Quantum bond vibrations in a C₁₂H₈ skeleton with one four-membered ring and two six-membered rings

In a Su–Schrieffer–Heeger model without Coulomb terms, 12 π electrons in all, each of spin ½, move on 12 carbon atoms, bonded along 1–2–3–4–5–6–7–8–9–10–1, 3–8, 5–12–11–6. The one-electron matrix h has −t on each of the 14 bonds, and each t is the coordinate of its own untruncated oscillator, with the potential (t − 1)²/κ and the quantum ω. In units of an unstrained bond's hopping, κ = 0.4 and ω = 0.1. Enclose the ground energy E, counted from the free oscillators' zero-point energy.

Bounds are rounded outwards (lower ones down, upper ones up), and both terms of a bond's energy are rounded so as to lower it. The tables' gaps come from the printed numbers.

At t = 1, det(x + h) = (x − 2)(x + 2)(x⁵ − 2x⁴ − 3x³ + 4x² + 2x − 1)(x⁵ + 2x⁴ − 3x³ − 4x² + 2x + 1). The occupied Hückel levels are −2.450, −2.000, −1.335, −1.261, −0.715, −0.339, which give −16.200. A Lewis structure that doubles 1–2, 3–4, 5–12, 6–11, 7–8, 9–10, at t = 1.4, gives E ≤ −6·2.4 = −14.4.

At any geometry the electrons' energy is at least −tr|X|, with X = h − μ, and tr|X| ≤ tr(A + XA⁻¹X)/2 for every matrix A > 0. That is quadratic in the t's, so H lies above a set of softened harmonic oscillators. For μ = 0 and a diagonal A, each atom adds −A/2. A bond gains −ct², with c the mean of 1/A on its two atoms, and its ground energy is −c/(1 − κc) + (ω/2)(√(1 − κc) − 1).
A = 1.9, as in McClelland's bound, gives E ≥ −12·0.95 − 14(0.6667 + 0.0056) = −20.8122. Better, take A = 1.8 on the eight atoms with two bonds and 2.2 on the four atoms with three bonds:
four bonds of type 2–2: c = 5/9, 1 − κc = 7/9, energy −0.7143 − 0.006
eight bonds of type 2–3: c = 50/99, 1 − κc = 79/99, energy −0.633 − 0.0054
two bonds of type 3–3: c = 5/11, 1 − κc = 9/11, energy −0.5556 − 0.0048
So E ≥ −(8·1.8 + 4·2.2)/2 − 4·0.7203 − 8·0.6384 − 2·0.5604 = −20.7092.

From above, relaxing the bonds to t = 1 + κp, with p the bond order, moves the levels to −2.99, −2.45, −1.66, −1.56, −0.92, −0.58, at an elastic cost of 2.065. From the unrounded levels, that determinant gives E ≤ −18.245, and mixing in states with one phonon and one electron–hole pair gives E ≤ −18.274 (20 ms). The unrounded levels' HOMO–LUMO gap goes from 0.679 to 1.162. The tables give upper minus lower bound relative to the upper bound's gain over Hückel, here 2.074. The choice A = |X|, with μ at the Fermi level, makes the inequality exact at one geometry. At the relaxed one its diagonal is 1.67, 1.63, 1.95, 1.59, 1.84, 1.84, 1.59, 1.95, 1.63, 1.67, 1.48, 1.48. The first two rows are worked above, and each later bound is a separate certificate with a full matrix A.
A | E ≥ | gap
a number | −20.8122 | 122%
by number of bonds | −20.7092 | 117%
|X| with every t ≈ 1.23 | −18.666 | 19%
|X| at the relaxed geometry | −18.369 | 4.6%
optimized (20 ms) | −18.368 | 4.5%

At the relaxed geometry the comparison potential touches the true one and is convex, so for classical nuclei that geometry is the global minimum (to 10⁻⁶ in energy). The optimized A leaves frequencies of 0.66, 0.77, 0.79, 0.80, 0.81, 0.81, 0.83, 0.84, 0.85, 0.86, 0.88, 0.88, 0.90, 0.91 times ω. Against the determinant it loses 0.123, 0.86% of that in the potential's minimum and 99.14% in zero-point energy, while the phonon admixture gains 0.029. Uncertified:
bonds | Hückel p | relaxed t | mean t in the lower bound
1–2, 9–10 | 0.68 | 1.28 | 1.28
1–10 | 0.64 | 1.25 | 1.25
2–3, 8–9 | 0.60 | 1.24 | 1.23
3–4, 7–8 | 0.48 | 1.18 | 1.19
3–8 | 0.54 | 1.22 | 1.22
4–5, 6–7 | 0.77 | 1.32 | 1.31
5–6 | 0.45 | 1.18 | 1.17
5–12, 6–11 | 0.29 | 1.10 | 1.10
11–12 | 0.84 | 1.36 | 1.35

one change | range of relaxed t | E ≥, relaxed A | E ≥, optimized A | E ≤ | gap
ω = 0.03 | as above | −18.283 | −18.282 | −18.254 | 1.4%
ω = 0.3 | as above | −18.615 | −18.605 | −18.326 | 13%
ω = 0.5 | as above | −18.861 | −18.836 | −18.370 | 21%
ω = 1 | as above | −19.475 | −19.384 | −18.457 | 41%
κ = 0.1 | 1.03 to 1.09 | −16.744 | −16.744 | −16.715 | 5.6%
κ = 0.2 | 1.05 to 1.17 | −17.286 | −17.286 | −17.233 | 5.1%
κ = 0.3 | 1.08 to 1.26 | −17.828 | −17.827 | −17.753 | 4.8%
κ = 1.2 | 1.22 to 2.13 | −22.703 | −22.700 | −22.493 | 3.3%
κ = 1.5 | 1.26 to 2.42 | −24.336 | −24.332 | −24.094 | 3.0%